Heat-bath dynamics of the paths of a 3-state Markov chain

A doubly infinite sequence of the letters a, b, c is a stationary Markov chain, whose transition matrix is [[2,3,1], [3,1,2], [2,3,1]]/6. At rate 1 each site is redrawn given all the others. Bound the generator's gap Δ in equilibrium.

All bounds are rounded outwards (lower ones down, upper ones up). The percentage width comes from the printed bounds, as does the percentage after “at least”, which is rounded down.

Minus the generator is H = Σhᵢ, with projectors hᵢ = 1 − (conditional average over site i). In each context, with a dot for that site, the odds of a:b:c are
4:9:2 in a·a c·a
2:1:1 in a·b c·b
2:6:1 in a·c c·c
6:3:4 in b·a
9:1:6 in b·b
3:2:2 in b·c

Path coupling gives Δ ≥ κ if a one-site difference between two copies always heals faster, by κ, than it spreads. The difference heals at rate 1, and spreads at the total variation by which it shifts a neighbour's law. When the site beyond is a, b, c, that is:
difference | left | right | worst total
a/b | 7/20, 35/208, 7/20 | 24/65, 3/16, 8/21 | 307/420
a/c | 1/15, 5/91, 1/15 | 0, 0, 0 | 1/15
b/c | 5/12, 25/112, 5/12 | 24/65, 3/16, 8/21 | 67/84
So κ = 1 − 67/84 = 17/84.

H² is H plus anticommutators, and only nearby ones can be negative. They obey {hᵢ,hⱼ} ≥ −c(hᵢ + hⱼ), with c the largest canonical correlation below 1 between the two sites, given the rest. The leading cases, one for each nonzero value:
context | joint weights | c²
a··a | [[8,18,4], [18,9,12], [4,9,2]] | 0.141
a··b | [[4,2,2], [9,1,6], [2,1,1]] | 71/960
a··c | [[4,12,2], [9,6,6], [2,6,1]] | 137/945
b··a | [[12,27,6], [6,3,4], [8,18,4]] | 0.0717
b··b | [[18,9,9], [9,1,6], [12,6,6]] | 0.0384
b··c | [[6,18,3], [3,2,2], [4,12,2]] | 65/882
So c ≤ 0.381: H² ≥ (1 − 2c)H gives Δ ≥ 0.238.

The transfer matrix on a, b, c is [[2,3,1], [3,1,2], [2,3,1]]/6. From (3x + 1)x(x − 1) = 0 its top eigenvalue is 1, with left vector (19, 18, 11) and right (1, 1, 1). So P(aa) = 19/144, P(ab) = 19/96, P(ac) = 19/288, P(ba) = 3/16, P(bb) = 1/16, P(bc) = 1/8, P(ca) = 11/144, P(cb) = 11/96, P(cc) = 11/288.

Upper bounds. A test function Σₓe^(ikx)uₓ gives Δ ≤ f/S, its Dirichlet form over its variance, per site. Below, [w] is 1 where the string w occurs and 0 elsewhere. For u = [b] at k = π, f sums probability × rate × |change|² over one direction of each move that contributes: a(b→a)a 19/192 × 4/15 × 1; a(b→a)b 19/576 × 1/2 × 1; a(b→a)c 19/288 × 2/9 × 1; a(c→b)a 19/864 × 3/5 × 1; a(c→b)b 19/576 × 1/4 × 1; a(c→b)c 19/1728 × 2/3 × 1; b(b→a)a 1/32 × 6/13 × 1; b(b→a)b 1/96 × 9/16 × 1; b(b→a)c 1/48 × 3/7 × 1; b(c→b)a 1/24 × 3/13 × 1; b(c→b)b 1/16 × 1/16 × 1; b(c→b)c 1/48 × 2/7 × 1; c(b→a)a 11/192 × 4/15 × 1; c(b→a)b 11/576 × 1/2 × 1; c(b→a)c 11/288 × 2/9 × 1; c(c→b)a 11/864 × 3/5 × 1; c(c→b)b 11/576 × 1/4 × 1; c(c→b)c 11/1728 × 2/3 × 1. S is the Fourier sum of the covariances at all distances, and both come from unrounded values. The best few distinct bounds from each length of string, with k the best multiple of π/2 or π/3 for each u:
u | mean | covariance at distance 0, 1, … | k | S | f | Δ ≤
[a] | 19/48 | 551/2304, −19/768, 19/2304 | π | 361/1152 | 0.2225 | 0.711
[b] | 3/8 | 15/64, −5/64, 5/192 | π | 15/32 | 0.185 | 0.395
[a] − [b] | 1/48 | 1775/2304, −49/256, 49/768 | π | 1549/1152 | 0.648 | 0.482
[b] − [c] | 7/48 | 1343/2304, −41/256, 41/768 | π | 1225/1152 | 0.482 | 0.454
[ab] | 19/96 | 1463/9216, −361/9216, 95/9216 | π | 1235/4608 | 0.2124 | 0.793
[ba] | 3/16 | 39/256, −9/256, 3/256 | π | 33/128 | 0.208 | 0.807
[aba] | 19/192 | 0.0892, −361/36864, 551/36864 | π | 0.143 | 0.157 | 1.10
[bab] | 3/32 | 87/1024, −9/1024, 15/1024 | π | 75/512 | 0.1439 | 0.983
Optimizing u on 2, 3, 4, 5 sites (6, 18, 54, 162 parameters, 0.2 s) gives Δ ≤ 0.3926, 0.3905, 0.3905, 0.3905 at k = π.

Lower bounds. Let εₘ be the least nonzero level of m consecutive terms with the worst fixed boundary. Terms more than 1 apart commute, so their products are ≥ 0, and ‖h‖ ≤ 1. Squaring the block and adding its translates, as Knabe did, then gives Δ ≥ (mεₘ − 1)/(m − 1). Gosset and Mozgunov's weights j(m + 1 − j) on the terms give (35/32)(ε₅ − 1/7) at m = 5. A semidefinite program also finds a γ for which H² − γH splits into positive m-term pieces and positive distant products, so Δ ≥ γ.
m | largest matrix | εₘ ≥ | that boundary | Knabe | Gosset–Mozgunov | unknowns in the program | γ | seconds
2 | 9 | 0.6192 | a…c | 0.2384 | 0.2384 | 27 | 0.361 | 0.05
3 | 27 | 0.5322 | a…a | 0.2983 | 0.3225 | 324 | 0.3864 | 0.2
4 | 81 | 0.4845 | a…a | 0.312 | 0.338 | – | not run | 0.03
5 | 243 | 0.4581 | a…a | 0.322 | 0.344 | – | not run | 0.3

So 0.3864 ≤ Δ ≤ 0.3905, a width of 1.0% of the upper bound. The level ε₅ exceeds Δ by at least 17%.